Order of two Bloch levels at H in a body-centred cubic lattice with space group I23

A particle in the infinite continuum has H = −∇² + V, with

V = 3 C₁ + 2 C₂
C₁ = cos 2x cos y cos z + cyclic
C₂ = sin 3x sin 2y sin z + cyclic

Lengths are in units of a/2π and energies of (2πħ/a)²/2m, for a cube of side a. Reciprocal vectors G = (h, j, l) have integer entries with h + j + l even, and |G|² = h² + j² + l².

At Bloch vector k = (1, 0, 0), sector A is even under (x, y, z) → (−x, −y, z) and (−y, −z, x). Sector B is odd under (−x, y, −z) and (x, −y, −z). Bound their lowest levels, E_A and E_B, and Δ = E_B − E_A. “+ cyclic” adds the two images, under x → y → z → x, of all the terms before it in its sum.

Bounds are rounded outwards (lower ones down, upper ones up), and each term in a sum's upper bound is rounded up. Percentages and bounds on Δ come from the printed numbers.

Term by term V ≥ −(3×3 + 2×3) = −15, and subdividing the cell proves V ≥ v = −4.51.

Sector A has symmetrized waves of kinetic energy 1, 3, 3, …, of which eleven are needed.

function | kinetic energy t | mean square
f₁ = cos x + cos y + cos z | 1 | 3/2
f₂ = cos x cos y cos z | 3 | 1/8
f₃ = cos(2x + y) + cos(2x − y) + cyclic | 5 | 3
f₄ = cos(2x + z) + cos(2x − z) + cyclic | 5 | 3
f₅ = cos 2x cos 2y cos z + cyclic | 9 | 3/8
f₆ = sin 2x sin 2y sin z + cyclic | 9 | 3/8
f₇ = cos 3x cos y cos z + cyclic | 11 | 3/8
f₈ = sin 3x sin y sin z + cyclic | 11 | 3/8
f₉ = sin 3x sin 2y sin 2z + cyclic | 17 | 3/8
f₁₀ = sin 3x sin 3y sin z + cyclic | 19 | 3/8
f₁₁ = sin 4x sin 2y sin z + cyclic | 21 | 3/8

C₁f₁ = (3/2) f₂ + (1/4) f₃ + (1/4) f₄ + f₅ + (1/2) f₇
C₂f₁ = (1/2) f₆ + (1/2) f₈ + (1/2) f₉ + (1/2) f₁₀ + (1/2) f₁₁
Vf₁ = 4.5 f₂ + 0.75 f₃ + 0.75 f₄ + 3 f₅ + f₆ + 1.5 f₇ + f₈ + f₉ + f₁₀ + f₁₁

So f₁ has energy θ = 1, and squared couplings (after normalization) w₂ = 4.5²/12 = 1.6875, w₃ = 0.75²×2 = 1.125, w₄ = 0.75²×2 = 1.125, w₅ = 3²/4 = 2.25, w₆ = 1²/4 = 0.25, w₇ = 1.5²/4 = 0.5625, w₈ = 1²/4 = 0.25, w₉ = 1²/4 = 0.25, w₁₀ = 1²/4 = 0.25 and w₁₁ = 1²/4 = 0.25. W = V − v is nonnegative with mean 4.51 in f₁, so Cauchy–Schwarz gives W ≥ |Wf₁⟩⟨Wf₁|/⟨f₁, Wf₁⟩ (Aronszajn). This rank-one term lifts the lowest level of −∇² + v from −3.51 to at least E, for any E between that and the next level, −1.51, at which Σ w/(t + v − E) ≤ 4.51²/(E + 3.51) − 4.51. At E = −1.8 the left side is 1.6875/0.29 + 2.25/2.29 + 2.5/6.29 + 0.8125/8.29 + 0.25/14.29 + 0.25/16.29 + 0.25/18.29 ≤ 5.819 + 0.983 + 0.398 + 0.099 + 0.018 + 0.016 + 0.014 = 7.347 and the right is at least 7.384, so E_A ≥ −1.8. V averages 0 in f₂, so f₁ + u f₂ has energy (1 + 0.75 u + 0.25 u²)/(1 + (1/12) u²), and u = −1.7 gives E_A ≤ 0.37.

Sector B starts at t = 1, 3, 3, …, of which eleven are needed.

function | t | mean square
g₁ = sin z | 1 | 1/2
g₂ = cos x cos y sin z | 3 | 1/8
g₃ = sin 2x sin y cos 2z | 9 | 1/8
g₄ = cos 2x cos y sin 2z | 9 | 1/8
g₅ = cos x cos 2y sin 2z | 9 | 1/8
g₆ = sin x sin 3y cos z | 11 | 1/8
g₇ = cos x cos y sin 3z | 11 | 1/8
g₈ = sin 3x sin 2y | 13 | 1/4
g₉ = sin 3x sin 2y cos 2z | 17 | 1/8
g₁₀ = sin x sin 3y cos 3z | 19 | 1/8
g₁₁ = sin 2x sin y cos 4z | 21 | 1/8

C₁g₁ = −(1/2) g₂ + (1/2) g₄ + (1/2) g₅ + (1/2) g₇
C₂g₁ = (1/2) g₃ + (1/2) g₆ + (1/2) g₈ − (1/2) g₉ − (1/2) g₁₀ − (1/2) g₁₁
Vg₁ = −1.5 g₂ + g₃ + 1.5 g₄ + 1.5 g₅ + g₆ + 1.5 g₇ + g₈ − g₉ − g₁₀ − g₁₁

Here θ = 1, and w₂ = 1.5²/4 = 0.5625, w₃ = 1²/4 = 0.25, w₄ = 1.5²/4 = 0.5625, w₅ = 1.5²/4 = 0.5625, w₆ = 1²/4 = 0.25, w₇ = 1.5²/4 = 0.5625, w₈ = 1²/2 = 0.5, w₉ = 1²/4 = 0.25, w₁₀ = 1²/4 = 0.25 and w₁₁ = 1²/4 = 0.25. Now W has mean 4.51, and E = −1.61 lies between −3.51 and −1.51. The sum is 0.5625/0.1 + 1.375/6.1 + 0.8125/8.1 + 0.5/10.1 + 0.25/14.1 + 0.25/16.1 + 0.25/18.1 ≤ 5.625 + 0.226 + 0.101 + 0.050 + 0.018 + 0.016 + 0.014 = 6.050, against 4.51²/1.9 − 4.51 ≥ 6.195, so E_B ≥ −1.61. V averages 0 in g₂, so g₁ + u g₂ has energy (1 − 0.75 u + 0.75 u²)/(1 + 0.25 u²), and u = 0.67 gives E_B ≤ 0.76.

So far −1.98 ≤ Δ ≤ 2.56, which leaves the order open. Now let P project on a sector's n functions of least kinetic energy, listed above or not. Ritz's upper bound ignores the rest. Schur's lower bound keeps the couplings to them, but lowers V to −4.51 among them. Aronszajn's lowers W = V + 4.51 ≥ 0 to WP(PWP)⁻¹PW, and also bounds the second level, which Temple's inequality needs.

sector | n | Ritz (upper) | Schur | Aronszajn | Temple | (upper − best lower)/splitting | time
A | 1 | 1.00 | −2.34 | −1.80 | no bound | 662% | 4 ms
A | 3 | 0.37 | −1.08 | −0.61 | −40.00 | 232% | 3 ms
A | 8 | 0.07 | −0.08 | −0.08 | −0.59 | 35% | 4 ms
A | 18 | −0.018 | −0.036 | −0.036 | −0.153 | 4.3% | 5 ms
A | 43 | −0.03250 | −0.03275 | −0.03275 | −0.03658 | 0.059% | 10 ms
A | 100 | −0.0327217 | −0.0327233 | −0.0327233 | −0.0327669 | 0.00038% | 30 ms
B | 1 | 1.00 | −1.76 | −1.61 | no bound | 617% | 4 ms
B | 3 | 0.76 | −0.23 | 0.01 | no bound | 177% | 5 ms
B | 9 | 0.72 | 0.09 | 0.18 | −1.93 | 128% | 6 ms
B | 22 | 0.464 | 0.359 | 0.364 | −0.188 | 24% | 14 ms
B | 58 | 0.3939 | 0.3895 | 0.3896 | 0.3398 | 1.0% | 30 ms
B | 145 | 0.39048 | 0.39025 | 0.39025 | 0.38568 | 0.054% | 0.1 s
B | 212 | 0.390293 | 0.390275 | 0.390275 | 0.389804 | 0.0043% | 0.2 s

Hence 0.4229967 ≤ Δ ≤ 0.4230163, and A is lower. Among all the levels at this k (uncertified), E_A is band 1 and E_B is shared by bands 4 to 6.

First-order perturbation theory gives Δ = 0, missing the splitting. Second order gives 1 − 1.6875/2 − 2.25/4 − 2.5/8 − 0.8125/10 − 0.25/16 − 0.25/18 − 0.25/20 ≈ −0.8420 for A, which is provably too low, by about 191% of |Δ|. For B it gives 1 − 0.5625/2 − 1.375/8 − 0.8125/10 − 0.5/12 − 0.25/16 − 0.25/18 − 0.25/20 ≈ 0.3819, which is provably too low, by about 2.0% of |Δ|.

Against E_B ≈ 0.390, at n = 9 the Ritz value, 0.711, is 0.321 too high and the Schur bound, 0.094, is 0.296 too low. The omitted part of the state has mean kinetic energy 10 and mean potential 0.3 (uncertified), where the bound assumes −4.51. Giving every omitted function the least of their kinetic energies, 9, makes the Schur bound −0.096, which multiplies its error by 1.6. Using the floor −15 instead makes the Schur bound −6.308, which multiplies its error by 23.